Density-matrix bounds for H₂POH as the P–O bond stretches, (6e, 6o)

The model geometry is Cs, with these bond lengths in Å: P–O 1.67; O–H1 0.96; P–H2, P–H3 1.43. Angles: H2–P–O 99°, H1–O–P 110°. Dihedral: H2–P–O–H1 −133°. From there P–O is set to r = 1.4, 1.67, 2, 2.4, 2.8, 3.3 and 4.2 Å, the pieces moving rigidly. At each point H is the Coulomb Hamiltonian of 6 electrons in the 6 natural orbitals of a ¹A′ CASSCF/cc-pVDZ solution, with 10 inner orbitals (8 a′, 2 a″) kept full. This finite model is defined by its integrals in double precision, and its lower bounds say nothing about the continuum.

Orbitals at 1.67 Å (Cs labels; main atomic weights):
1 (a′): σ(P–O, P–H); P 3p 42%, H2/H3 1s 30%
2 (a′): σ(P–O); O 2p 48%, P 3p 29%
3 (a″): σ(P–H); H2/H3 1s 55%, P 3p 42%
4 (a′): σ*(P–O, P–H); H2/H3 1s 35%, P 3p 26%, P 3s 22%
5 (a″): σ*(P–H); P 3p 49%, H2/H3 1s 43%
6 (a′): σ*(P–O); P 3p 54%, H2/H3 1s 16%, non-valence 16%

E(r) is H's lowest singlet eigenvalue, in millihartree (mEh) from −417.341 hartree. The correlation energy will mean its depth below the restricted Hartree–Fock solution of H that is reached from Φ, the closed-shell determinant of these orbitals with most weight in that state. How do the lower bounds hold up along this path, and do MP2 or coupled cluster fall below them?

Energy bounds are rounded outwards (lower ones down, upper ones up), and MP2, CCSD and CCSD(T) energies towards E. The bounds' gaps, and the percentages that follow, come from the printed numbers.

⟨H⟩ is linear in the one- and two-electron density matrices (the moments), so its minimum under conditions that every state obeys is a lower bound, here certified in interval arithmetic. The minimizing moments are called the optimum. With annihilators a, occupations n = a†a and their total N, ⟨B†B⟩ ≥ 0 for any linear combination B of monomials aa (D), a†a† (Q) or a†a (G). For aaa (T1) or a†aa (T2), the three-electron terms cancel in ⟨B†B + BB†⟩ ≥ 0. The moments are spin-invariant, and obey the sum rules ⟨X(N − 6)⟩ = ⟨XS_z⟩ = 0 for X = 1 or a†a.

Full CI gives the trial state Ψ (¹A′), which is numerically exact, so the gaps below are the lower bounds' own slack.
r | natural occupations | weight of Φ | correlation energy | E ≤
1.4 Å | 1.99 1.98 1.98 0.02 0.02 0.01 | 0.98 | 42.1 | 26.314
1.67 Å | 1.98 1.98 1.98 0.02 0.02 0.02 | 0.97 | 49.7 | −49.813
2 Å | 1.98 1.97 1.93 0.07 0.02 0.02 | 0.95 | 64.2 | −25.781
2.4 Å | 1.98 1.97 1.76 0.24 0.02 0.02 | 0.86 | 97.8 | 17.844
2.8 Å | 1.98 1.97 1.49 0.51 0.02 0.02 | 0.73 | 146 | 39.078
3.3 Å | 1.98 1.97 1.24 0.76 0.02 0.02 | 0.61 | 198 | 47.650
4.2 Å | 1.98 1.97 1.06 0.94 0.02 0.02 | 0.52 | 251 | 50.799

Lower bounds, with each gap as a share of the correlation energy:
r | DQ | DQG | DQG+T1 | DQG+T1+T2
1.4 Å | −1.3 (66%) | 25.151 (2.8%) | 26.236 (0.19%) | 26.311 (0.0071%)
1.67 Å | −90.7 (82%) | −51.581 (3.6%) | −49.950 (0.28%) | −49.818 (0.010%)
2 Å | −74.5 (76%) | −28.30 (3.9%) | −26.008 (0.35%) | −25.791 (0.016%)
2.4 Å | −28.6 (47%) | 14.70 (3.2%) | 17.541 (0.31%) | 17.829 (0.015%)
2.8 Å | −9.0 (33%) | 36.03 (2.1%) | 38.733 (0.24%) | 39.068 (0.0068%)
3.3 Å | −4.1 (26%) | 45.03 (1.3%) | 47.340 (0.16%) | 47.643 (0.0035%)
4.2 Å | −5.6 (22%) | 48.51 (0.91%) | 50.559 (0.096%) | 50.795 (0.0016%)
mean seconds | 0.03 | 0.05 | 0.09 | 0.4

Next is the DQG optimum, uncertified. An eigenvalue is the least value of a condition's mean square over B with coefficients of norm 1 (– if above −10⁻⁵).
r | DQG gap | largest difference from Ψ's occupations | T1 eigenvalue | T2 eigenvalue | gap closed by T1
1.4 Å | 1.163 | 0.0022 | −0.0017 | −0.0027 | 93%
1.67 Å | 1.768 | 0.0025 | −0.0023 | −0.0035 | 92%
2 Å | 2.519 | 0.0030 | −0.0034 | −0.0051 | 91%
2.4 Å | 3.144 | 0.0034 | −0.0049 | −0.0072 | 90%
2.8 Å | 3.048 | 0.0040 | −0.0056 | −0.0085 | 89%
3.3 Å | 2.62 | 0.0072 | −0.0055 | −0.0089 | 88%
4.2 Å | 2.289 | 0.0040 | −0.0063 | −0.0093 | 90%

At 1.67 Å, Ψ has the leading weights |222000⟩ 0.968, |121110⟩ 0.0050, |220020⟩ 0.0045 (digits are occupations of that point's natural orbitals, in order). The DQG optimum violates T1, for example on orbitals 2 [σ(P–O)], 3 [σ(P–H)], 4 [σ*(P–O, P–H)], 5 [σ*(P–H)] and 6 [σ*(P–O)]. Take B₁ = a₆↑a₅↑a₃↓ and B₂ = a₆↑a₄↑a₂↓ (braces are anticommutators).
rounded mean of | Ψ | DQG
{B₁†, B₁} = n₃↓n₅↑n₆↑ + (1−n₃↓)(1−n₅↑)(1−n₆↑) = 1 − n₃↓ − n₅↑ − n₆↑ + n₃↓n₅↑ + n₃↓n₆↑ + n₅↑n₆↑ | 0.0036 | 0.0017
{B₂†, B₂} = n₂↓n₄↑n₆↑ + (1−n₂↓)(1−n₄↑)(1−n₆↑) | 0.0012 | 0.0009
{B₁†, B₂} = [n₆↑ + (1−n₆↑)]a†₃↓a†₅↑a₄↑a₂↓ = a†₃↓a†₅↑a₄↑a₂↓ | −0.0020 | −0.0017
In the last column the cross term's size exceeds the Cauchy–Schwarz limit √(0.0017×0.0009) = 0.0012. For B = B₁ + B₂, ⟨B†B + BB†⟩ = 0.0017 + 0.0009 − 2×0.0017 = −0.0008, against 0.0008 in Ψ. Alone, this 2×2 block gives E ≥ −51.565, closing 0.9% of the gap.

That optimum also violates T2, for example on orbitals 1 [σ(P–O, P–H)], 2 [σ(P–O)] and 3 [σ(P–H)]. Take B₁ = a†₃↓a₃↑a₂↑ and B₂ = a†₂↓a₂↑a₁↑.
rounded mean of | Ψ | DQG
{B₁†, B₁} = n₂↑n₃↑(1−n₃↓) + (1−n₂↑)(1−n₃↑)n₃↓ = n₃↓ + n₂↑n₃↑ − n₂↑n₃↓ − n₃↑n₃↓ | 0.00324 | 0.00237
{B₂†, B₂} = n₁↑n₂↑(1−n₂↓) + (1−n₁↑)(1−n₂↑)n₂↓ | 0.00150 | 0.00080
{B₁†, B₂} = −[n₂↑ + (1−n₂↑)]a†₂↓a†₃↑a₃↓a₁↑ = −a†₂↓a†₃↑a₃↓a₁↑ | 0.00212 | 0.00175
In the last column the cross term's size exceeds the Cauchy–Schwarz limit √(0.00237×0.00080) = 0.00138. For B = B₁ − 2B₂, ⟨B†B + BB†⟩ = 0.00237 + 4×0.00080 − 4×0.00175 = −0.00143, against 0.00076 in Ψ. Alone, this 2×2 block gives E ≥ −51.571, closing 0.6% of the gap.

At 2.4 Å, where the DQG gap is largest in mEh, Ψ has the leading weights |222000⟩ 0.860, |220200⟩ 0.116, |112011⟩ 0.0086. The DQG optimum violates T2, for example on orbitals 1 [σ(P–H)], 3 [σ(P–O)], 4 [σ*(P–O)] and 6 [σ*(P–H)]. Take B₁ = a†₁↓a₃↓a₃↑ and B₂ = a†₆↑a₄↑a₃↑.
rounded mean of | Ψ | DQG
{B₁†, B₁} = (1−n₁↓)n₃↑n₃↓ + n₁↓(1−n₃↑)(1−n₃↓) = n₁↓ − n₁↓n₃↑ − n₁↓n₃↓ + n₃↑n₃↓ | 0.1260 | 0.1246
{B₂†, B₂} = n₃↑n₄↑(1−n₆↑) + (1−n₃↑)(1−n₄↑)n₆↑ | 0.0010 | −0.0006
{B₁†, B₂} = [n₃↑ + (1−n₃↑)]a†₃↓a†₆↑a₄↑a₁↓ = a†₃↓a†₆↑a₄↑a₁↓ | 0.0071 | 0.0147
The last column's −0.0006 for B₂ is already impossible, and the cross term makes it worse. For B = B₁ − 5B₂, ⟨B†B + BB†⟩ = 0.1246 − 25×0.0006 − 10×0.0147 = −0.0374, against 0.0800 in Ψ. Alone, this 2×2 block gives E ≥ 14.94, closing 7.6% of the gap.

That optimum also violates T1, for example on orbitals 1, 2 [σ(P–H)] and 6 [σ*(P–H)]. Take B₁ = a₆↑a₂↓a₂↑ and B₂ = a₆↑a₁↓a₁↑.
rounded mean of | Ψ | DQG
{B₁†, B₁} = n₂↑n₂↓n₆↑ + (1−n₂↑)(1−n₂↓)(1−n₆↑) = 1 − n₂↑ − n₂↓ − n₆↑ + n₂↑n₂↓ + n₂↑n₆↑ + n₂↓n₆↑ | 0.0091 | 0.0104
{B₂†, B₂} = n₁↑n₁↓n₆↑ + (1−n₁↑)(1−n₁↓)(1−n₆↑) | 0.0041 | 0.0034
{B₁†, B₂} = [n₆↑ + (1−n₆↑)]a†₂↑a†₂↓a₁↓a₁↑ = a†₂↑a†₂↓a₁↓a₁↑ | 0.0057 | 0.0080
In the last column the cross term's size exceeds the Cauchy–Schwarz limit √(0.0104×0.0034) = 0.0059. For B = B₁ − 2B₂, ⟨B†B + BB†⟩ = 0.0104 + 4×0.0034 − 4×0.0080 = −0.0080, against 0.0027 in Ψ. Alone, this 2×2 block gives E ≥ 14.93, closing 7.3% of the gap.

At 4.2 Å, Ψ has the leading weights |222000⟩ 0.517, |220200⟩ 0.457, |112011⟩ 0.0054. The DQG optimum violates T2, for example on orbitals 1 [σ(P–H)], 3 [σ(P–O)], 4 [σ*(P–O)] and 6 [σ*(P–H)]. Take B₁ = a†₁↓a₃↓a₃↑ and B₂ = a†₆↑a₄↑a₃↑.
rounded mean of | Ψ | DQG
{B₁†, B₁} = (1−n₁↓)n₃↑n₃↓ + n₁↓(1−n₃↑)(1−n₃↓) = n₁↓ − n₁↓n₃↑ − n₁↓n₃↓ + n₃↑n₃↓ | 0.4687 | 0.4674
{B₂†, B₂} = n₃↑n₄↑(1−n₆↑) + (1−n₃↑)(1−n₄↑)n₆↑ | 0.0015 | −0.0007
{B₁†, B₂} = [n₃↑ + (1−n₃↑)]a†₃↓a†₆↑a₄↑a₁↓ = a†₃↓a†₆↑a₄↑a₁↓ | 0.0172 | 0.0336
The last column's −0.0007 for B₂ is already impossible, and the cross term makes it worse. For B = B₁ − 9B₂, ⟨B†B + BB†⟩ = 0.4674 − 81×0.0007 − 18×0.0336 = −0.1941, against 0.2806 in Ψ. Alone, this 2×2 block, the better of two tried, gives E ≥ 48.78, closing 12% of the gap.

MP2, CCSD (iterated from the CISD amplitudes) and CCSD(T) are floating-point values for the same H, on the restricted Hartree–Fock solution that Φ relaxes to. A value below a lower bound is marked with the first rung that shows it. Unmarked values lie above E.
r | HOMO–LUMO gap (hartree) | MP2 | CCSD | CCSD(T)
1.4 Å | 1.04 | 40.0 | 26.335 | 26.319
1.67 Å | 1.02 | −33.0 | −49.781 | −49.804
2 Å | 0.81 | −1.8 | −25.705 | −25.761
2.4 Å | 0.47 | 60.0 | 17.975 | 17.845
2.8 Å | 0.32 | 103.5 | 39.138 | 38.941 < DQG+T1+T2
3.3 Å | 0.23 | 123.0 | 47.578 < DQG+T1+T2 | 47.29 < DQG+T1
4.2 Å | 0.15 | 93.8 | 50.58 < DQG+T1+T2 | 50.21 < DQG+T1
CCSD(T) is below this H's exact energy at 2.8 Å, 3.3 Å and 4.2 Å, at 4.2 Å by at least 50.795 − 50.21 = 0.585 mEh (0.23% of the correlation energy). CCSD is below this H's exact energy at 3.3 Å and 4.2 Å, at 4.2 Å by at least 50.795 − 50.58 = 0.215 mEh (0.086% of the correlation energy).

One point's lower bound and another's upper bound enclose E(4.2 Å) − E(1.67 Å), which the trial energies put at 100.612.
conditions | at least | at most | width over that
DQG | 48.51 − (−49.813) = 98.323 | 50.799 − (−51.581) = 102.38 | 4.0%
DQG+T1 | 50.559 − (−49.813) = 100.372 | 50.799 − (−49.950) = 100.749 | 0.37%
DQG+T1+T2 | 50.795 − (−49.813) = 100.608 | 50.799 − (−49.818) = 100.617 | 0.0089%
DQG proves that 1.67 Å is the lowest of these points in this orbital space, whereas DQ cannot rule out 2 Å.